Weighted Anderson clusters for a spin-(1, ½) Heisenberg strip with two sites, two triangles and two squares per cell

Each cell n ∈ ℤ has spins aₙ and bₙ of lengths 1 and ½ (ħ = 1), and

H = Σₙ [0.75 (aₙ·bₙ + aₙ·bₙ₊₁) + aₙ·aₙ₊₁ + bₙ·aₙ₊₂ + bₙ·bₙ₊₂].

Bound the ground-state energy per cell, e, by sharing each coupling among its copies in a finite cluster, equally and then optimally.

Gaps come from the printed, rounded bounds.

If the translates of K add up to H, then e is at least K's lowest level. All bounds are verified and rounded outwards. On the consecutive sites b₁, a₂, b₂, a₃, b₃ (written b₁…b₃), equal shares give

K = (3/8) (a₂·b₂ + a₃·b₃) + a₂·a₃ + (3/4) a₂·b₃ + b₁·a₃ + b₁·b₃.

The sectors of K begin at −3.437 for total spin ½ (6 multiplets), −2.398 for 3/2 (7), −0.434 for 5/2 (4) and 2.5 for 7/2 (1). So e ≥ −3.437.

The lowest multiplet has ⟨a₂·b₂⟩ = −0.41 and ⟨a₃·b₃⟩ = 0.50. To first order, moving part of a positive coupling to a copy with a higher mean raises the level. Optimizing and rounding gives

K = −0.6 a₂·b₂ + 1.35 a₃·b₃ + a₂·a₃ + 0.75 a₂·b₃ + b₁·a₃ + b₁·b₃.

The sectors of K begin at −3.010 for total spin ½, −2.951 for 3/2, −0.902 for 5/2 and 2.5 for 7/2. So e ≥ −3.010. This cluster's −3.006 in the table below uses the shares before rounding.

Matrix-product states of bond dimension χ give e ≤ −1.723 (χ = 2), −1.907 (χ = 4), −2.033 (χ = 8), −2.066 (χ = 16), −2.081 (χ = 32) and −2.083 (χ = 48). For 8 of the 12 clusters tried, picked by their results, the table has the lower bound with equal shares, that level's total spin, and the bound with optimized shares. A gap is the distance to −2.083 as a fraction of |e| ≈ 2.083.

cluster | spins | states | equal shares | total spin | gap | optimized | gap | time
b₁…b₃ | 5 | 72 | −3.437 | ½ | 65% | −3.006 | 44% | 0.03 s
a₁…b₃ | 6 | 216 | −3.059 | ½ | 47% | −2.533 | 22% | 0.06 s
b₁…b₄ | 7 | 432 | −2.874 | 1 | 38% | −2.361 | 13% | 0.1 s
a₁…b₄ | 8 | 1296 | −2.791 | 0 | 34% | −2.313 | 11% | 0.3 s
b₁…b₅ | 9 | 2592 | −2.550 | ½ | 22% | −2.219 | 6.5% | 0.5 s
a₁…a₅ | 9 | 3888 | −2.661 | 0 | 28% | −2.290 | 9.9% | 0.9 s
a₁…b₅ | 10 | 7776 | −2.567 | ½ | 23% | −2.203 | 5.8% | 1 s
b₁…b₆ | 11 | 15552 | −2.459 | 0 | 18% | −2.184 | 4.8% | 4 s

So −2.184 ≤ e ≤ −2.083. The lower bound comes from the row b₁…b₆, by a separate certificate that is not printed. Optimized, b₁…b₄ already beats the −2.459 of eleven spins with equal shares. On b₁…b₅ optimizing gains 0.331. With the rest kept equal, reweighting aₙ·bₙ and aₙ·bₙ₊₁ alone recovers 74% of the unrounded gain; aₙ·aₙ₊₁, bₙ·aₙ₊₂ and bₙ·bₙ₊₂ alone, 34% (separate gains need not add up).

On b₁…b₆, the rounded shares below, listed from left to right, prove e ≥ −2.188. This cluster's −2.184 in the table above uses the shares before rounding. At the optimum, some state of the lowest level gives all copies of a term one mean. The means are uncertified.

term | copies' means at equal shares | new shares | common mean at the optimum | trial state
aₙ·bₙ | −0.64, 0.12, −0.14, 0.39, 0.49 | −0.12, 0.05, 0.31, 0.3, 0.21 | −0.068 | −0.151
aₙ·aₙ₊₁ | −1.46, −1.03, −0.83, −1.52 | 0.14, 0.35, 0.34, 0.17 | −1.081 | −1.100
aₙ·bₙ₊₁ | −0.40, −0.18, −0.80, −0.61 | 0.09, 0.3, 0.19, 0.17 | −0.343 | −0.178
bₙ·aₙ₊₂ | −0.57, −0.68, −0.55, −0.74 | 0.16, 0.25, 0.33, 0.26 | −0.657 | −0.627
bₙ·bₙ₊₂ | −0.36, −0.07, −0.24, −0.44 | 0.15, 0.32, 0.28, 0.25 | −0.137 | −0.110

Periodic rings have the uncertified energies per cell −2.0864 for 5 cells (inside [−2.184, −2.083]) and −2.1266 for 6 (inside).

With coupling J on aₙ·aₙ₊₁, bₙ·aₙ₊₂ and bₙ·bₙ₊₂, the cluster b₁…b₃ has these rounded best shares. The upper bounds use χ ≤ 16.

J | equal-share bound | shares of aₙ·bₙ | e ≥ | e ≤
0.25 | −1.439 | 0, 0.75 | −1.133 | −0.932
0.5 | −2.030 | −0.25, 1 | −1.700 | −1.205
1.5 | −4.909 | −1, 1.75 | −4.463 | −3.001
2 | −6.400 | −1.25, 2 | −5.933 | −3.954